Bose–Bose mixture on the simple cubic lattice at filling 1/2 + 1/2

Each site of the infinite simple cubic lattice holds any number of bosons a and b, with n = n_a + n_b. A site has 6 neighbours.
H = −Σ_⟨ij⟩ K_ij + Σ u_i, with K_ij = a_i†a_j + ½b_i†b_j + h.c. and u = 30n_a(n_a − 1) + 60n_b(n_b − 1) + 30n_a n_b.
Bound e, the lowest energy per site at mean density ⟨n_a⟩ = 1/2 and ⟨n_b⟩ = 1/2.

Bounds and percentage ranges are rounded outwards (lower ends down, upper ends up). Gaps and other percentages come from the printed numbers.

Anderson's bound writes H as a sum of overlapping cluster Hamiltonians h, each at least its lowest level. A chemical potential handles the density: replacing u by v = u − 1.3n_a − 3.5n_b shifts e by −2.4. Each h conserves N = Σ n, so small N can be diagonalized (levels at or near the minimum are rounded down, to certified floors). For the tail of large N, h is bounded by a sum of one-site floors, since K_ij ≤ κ_i + κ_j with κ = n_a + ½n_b, and minimizing over the composition gives u ≥ (105/4)n² − 30n_a − 60n_b. Of the coefficients of n_a and n_b, the lower is used for n.
A bond has h = −K₁₂ + (1/6)(v₁ + v₂). On |a, b⟩, |ab, 0⟩ (symmetrized) it is [−0.8, −3/2; −3/2, 4.2]. For N = 0…4 the lowest levels, with their (N_a, N_b), are 0, −1.2167 (1, 0), −1.2166 (0, 2), 2.564 (1, 2), 7.965 (2, 2). For whole n the floor is 4.375n² − (133/12)n ≥ 10n − 74/3 on each end, so h ≥ 10N − 148/3, which is at least 0.6666 from N = 5 on. So e ≥ 2.4 + 3 × (−1.2167) ≥ −1.251.

Trial states bound e from above. The best Gutzwiller product of one-site states that was found has n = 1. On-site energy 0 and hopping 0 give e ≤ 0.000. Products of clusters of 2 sites, holding 1/6 of the bonds, give −0.037. Those of 3 sites, holding 2/9 of the bonds, give −0.043.

In the table, a cluster's bonds first have equal weights within a class, each with its share of its ends. Then each u, n_a, n_b and bond gets its own weight. The chemical potential is optimized for every entry. Sectors up to the listed N are certified one by one, on symmetric states, which hold the lowest level by Perron–Frobenius. Gaps from the reweighted bounds to −0.043 are relative to T = 0.0868, the size of the hopping energy in the cluster product.
clusters | sites | N ≤ | states in the largest sector | e ≥ (equal) | e ≥ (reweighted) | gap | seconds
bonds | 2 | 18 | 50 | −1.247 | −1.247 | 1387% | 0.5
pairs of adjacent bonds | 3 | 10 | 225 | −0.761 | −0.683 | 737% | 1
4-rings | 4 | 10 | 428 | −0.594 | −0.594 | 635% | 0.6

At the optimum the 4-site cluster has N = 4, and P(n) ≈ 0.019, 0.962, 0.019, <0.001, …, against 0.001, 0.998, 0.001, <0.001, … in the cluster product. Thus −0.594 ≤ e ≤ −0.043, and the Gutzwiller bound is too high by 49% to 685% of T.

With the hopping scaled by s, using reweighted 4-rings:
s | e ≥ | Gutzwiller e ≤
1/4 | −0.037 | 0.000
1/2 | −0.146 | 0.000
3/4 | −0.331 | 0.000
5/4 | −0.937 | 0.000
3/2 | −1.359 | −0.011
2 | −2.428 | −0.535
As e is concave in s, the true hopping energy at s = 1 is at least (−2.428 + 0.043)/1 = −2.385 and at most (−0.043 + 0.037)/0.75 = −0.008.